Handy–Bessis bounds for the potential x⁴ + 0.1x² + 0.5x on x > 0

A particle is held in x > 0 by a hard wall, where ψ = 0. It has H = ½p² + V, with V = x⁴ + 0.1x² + 0.5x and ħ = m = 1. Bound the lowest level, E₀.

Bounds, including derived ones, are rounded outwards (lower ones down, upper ones up). Widths come from the printed numbers.

The lowest state has no node, so μₜ = ∫xᵗψ dx are the moments of a positive measure. For a test function h, (H − E)h = R with
  R = −0.5h″ + (x⁴ + 0.1x² + 0.5x − E)h.
At E = E₀, ∫Rψ dx = −σh(0), where σ = 0.5|ψ′| at x = 0. Taking h = xᵗ gives
  μₜ₊₄ + 0.1μₜ₊₂ + 0.5μₜ₊₁ − Eμₜ − 0.5t(t − 1)μₜ₋₂ + σδₜ₀ = 0
With μ₀ = 1, in terms of E, μ₁, μ₂, μ₃ and μ₄,
  σ = E − 0.5μ₁ − 0.1μ₂ − μ₄
  μ₅ = Eμ₁ − 0.5μ₂ − 0.1μ₃
  μ₆ = 1 + Eμ₂ − 0.5μ₃ − 0.1μ₄
  μ₇ = 3μ₁ − 0.1Eμ₁ + 0.05μ₂ + 0.01μ₃ + Eμ₃ − 0.5μ₄

Their Hankel matrix must be positive, also when weighted by x. For instance,
  μ₃μ₅ − μ₄² = Eμ₁μ₃ − 0.5μ₂μ₃ − 0.1μ₃² − μ₄² ≥ 0
  μ₄μ₆ − μ₅² = μ₄ − E²μ₁² + Eμ₁μ₂ + 0.2Eμ₁μ₃ − 0.25μ₂² − 0.1μ₂μ₃ + Eμ₂μ₄ − 0.01μ₃² − 0.5μ₃μ₄ − 0.1μ₄² ≥ 0
Where that fails, some h has R > 0 and is not negative at a wall, which the integral above forbids at E₀. At E = 2.2,
  h = x⁴ − 10x² + 13x + 0.04
  h″ = 12x² − 20
  R = x⁸ − 9.9x⁶ + 13.5x⁵ − 3.16x⁴ − 3.7x³ + 22.504x² − 28.58x + 9.912
R is positive for x > 0, with minimum 0.067 at x ≈ 0.699. As h > 0 too, the local energy E + R/h exceeds E, and E₀ > 2.2 (Barta).
At E = 3.1,
  h = x⁶ − 18x⁴ + 37x³ − 8x² − 19x + 0.1
  h″ = 30x⁴ − 216x² + 222x − 16
  R = x¹⁰ − 17.9x⁸ + 37.5x⁷ − 12.9x⁶ − 24.3x⁵ + 58.6x⁴ − 120.6x³ + 123.31x² − 52.05x + 7.69
R is positive for x > 0, with minimum 0.12 at x ≈ 0.385. Here h(0) = 0.1, and h changes sign at x ≈ 0.00525 and 1.66. Kept only where h < 0, so that hR < 0, the test function is a trial state of energy below E, so E₀ < 3.1.
The table has the best bounds found as more moments are used, each with an exactly checked h. Diagonalization guides the search for E. The interval's width is relative to the first excitation energy, E₁ − E₀ ≈ 5.10.

moments up to | matrix size | E₀ | width | seconds
x⁴ | 3 | ≥ −0.1 | — | 0.02
x⁶ | 4 | ≥ −0.1 | — | 0.02
x⁸ | 5 | ≥ 2.39 | — | 0.03
x¹⁰ | 6 | [2.58, 3.01] | 0.084 | 0.03
x¹² | 7 | [2.824, 2.91] | 0.017 | 0.04
x¹⁴ | 8 | [2.840, 2.856] | 0.0031 | 0.05
x¹⁶ | 9 | [2.8490, 2.8519] | 5.7×10⁻⁴ | 0.06
x²⁰ | 11 | [2.850049, 2.850132] | 1.6×10⁻⁵ | 0.09
x²⁴ | 13 | [2.8500855, 2.8500881] | 5.1×10⁻⁷ | 0.1
x²⁸ | 15 | [2.85008692, 2.85008702] | 2.0×10⁻⁸ | 0.2

With moments up to x¹⁰: without the matrix weighted by x, only E₀ ≥ 0.5 is found. Any positive factor may multiply both the measure and the test function, which changes the recursion. With moments up to x¹⁰, and factors scaled to the diagonalized state's size:

factor | E₀ | width
exp(−0.8x) | [2.61, 2.95] | 0.067
exp(−2x) | [2.78, 3.23] | 0.088
exp(−5x) | [2.61, 3.17] | 0.11
exp(−0.5x²) | [2.808, 2.91] | 0.020
exp(−x²) | [2.837, 2.897] | 0.012
exp(−3x²) | [−21.0, 3.6] | 4.8

With the factor exp(−x²),
  R = −0.5h″ + 2xh′ + (x⁴ − 1.9x² + 0.5x + 1 − E)h
  μₜ₊₄ − 1.9μₜ₊₂ + 0.5μₜ₊₁ + [(2t + 1) − E]μₜ − 0.5t(t − 1)μₜ₋₂ + σδₜ₀ = 0
At E = 2.83,
  h = x⁶ − 3.8x⁵ + 3x⁴ − 0.3x³ − 0.1x² + 9.6x + 0.01
  h′ = 6x⁵ − 19x⁴ + 12x³ − 0.9x² − 0.2x + 9.6
  h″ = 30x⁴ − 76x³ + 36x² − 1.8x − 0.2
  R = x¹⁰ − 3.8x⁹ + 1.1x⁸ + 7.42x⁷ + 2.47x⁶ − 19.376x⁵ + 3.56x⁴ + 18.459x³ − 13.436x² + 2.537x + 0.0817
R is positive for x > 0, with minimum 0.0087 at x ≈ 1.05. Also h > 0, so E₀ > 2.83.
At E = 2.94,
  h = x⁴ − x³ − 0.1x² − 4x + 0.01
  h′ = 4x³ − 3x² − 0.2x − 4
  h″ = 12x² − 6x − 0.2
  R = x⁸ − x⁷ − 2x⁶ − 1.6x⁵ + 5.76x⁴ + 3.49x³ − 8.225x² + 2.765x + 0.0806
R is positive for x > 0, with minimum 0.034 at x ≈ 0.671. Here h(0) = 0.01, and h changes sign at x ≈ 0.00250 and 2.02, so E₀ < 2.94.

moments up to | E₀ with this factor | width | seconds
x⁴ | ≥ 0.5 | — | 0.02
x⁶ | ≥ 0.9 | — | 0.1
x⁸ | [2.57, 2.92] | 0.069 | 0.03
x¹⁰ | [2.837, 2.897] | 0.012 | 0.03
x¹² | [2.8473, 2.8537] | 0.0013 | 0.04
x¹⁴ | [2.8494, 2.85034] | 1.8×10⁻⁴ | 0.05
x¹⁶ | [2.850064, 2.85020] | 2.7×10⁻⁵ | 0.06
x²⁰ | [2.85008669, 2.8500888] | 4.1×10⁻⁷ | 0.1
x²⁴ | [2.85008697, 2.85008701] | 7.8×10⁻⁹ | 0.1

Let E* be the lowest level for V = x⁴ + 0.1x² + 0.25x. With test functions exp(−x²) h,
  R = −0.5h″ + 2xh′ + (x⁴ − 1.9x² + 0.25x + 1 − E)h
  μₜ₊₄ − 1.9μₜ₊₂ + 0.25μₜ₊₁ + [(2t + 1) − E]μₜ − 0.5t(t − 1)μₜ₋₂ + σδₜ₀ = 0
  σ = −1 + E − 0.25μ₁ + 1.9μ₂ − μ₄
  μ₅ = −3μ₁ + Eμ₁ − 0.25μ₂ + 1.9μ₃
  μ₆ = 1 − 5μ₂ + Eμ₂ − 0.25μ₃ + 1.9μ₄
At E = 2.64,
  h = x⁶ − 3.9x⁵ + 3x⁴ + 0.1x³ − 0.01x² + 9.75x + 0.001
  h′ = 6x⁵ − 19.5x⁴ + 12x³ + 0.3x² − 0.02x + 9.75
  h″ = 30x⁴ − 78x³ + 36x² + 0.6x − 0.02
  R = x¹⁰ − 3.9x⁹ + 1.1x⁸ + 7.76x⁷ + 3.675x⁶ − 22.294x⁵ + 4.125x⁴ + 20.9085x³ − 15.588x² + 3.21025x + 0.00836
R is positive for x > 0, with minimum 0.0033 at x ≈ 1.02. Also h > 0, so E* > 2.64.
At E = 2.75,
  h = x⁴ − x³ − 0.2x² − 4.1x + 0.003
  h′ = 4x³ − 3x² − 0.4x − 4.1
  h″ = 12x² − 6x − 0.4
  R = x⁸ − x⁷ − 2.1x⁶ − 1.95x⁵ + 6.383x⁴ + 3.49x³ − 7.4807x² + 1.97575x + 0.19475
R is positive for x > 0, with minimum 0.0072 at x ≈ 0.608. Here h(0) = 0.003, and h changes sign at x ≈ 7.32×10⁻⁴ and 2.06, so E* < 2.75.
Moments up to x²⁴ put E* in [2.65851285, 2.65851290], and E* − E₀ in [−0.19157416, −0.19157407].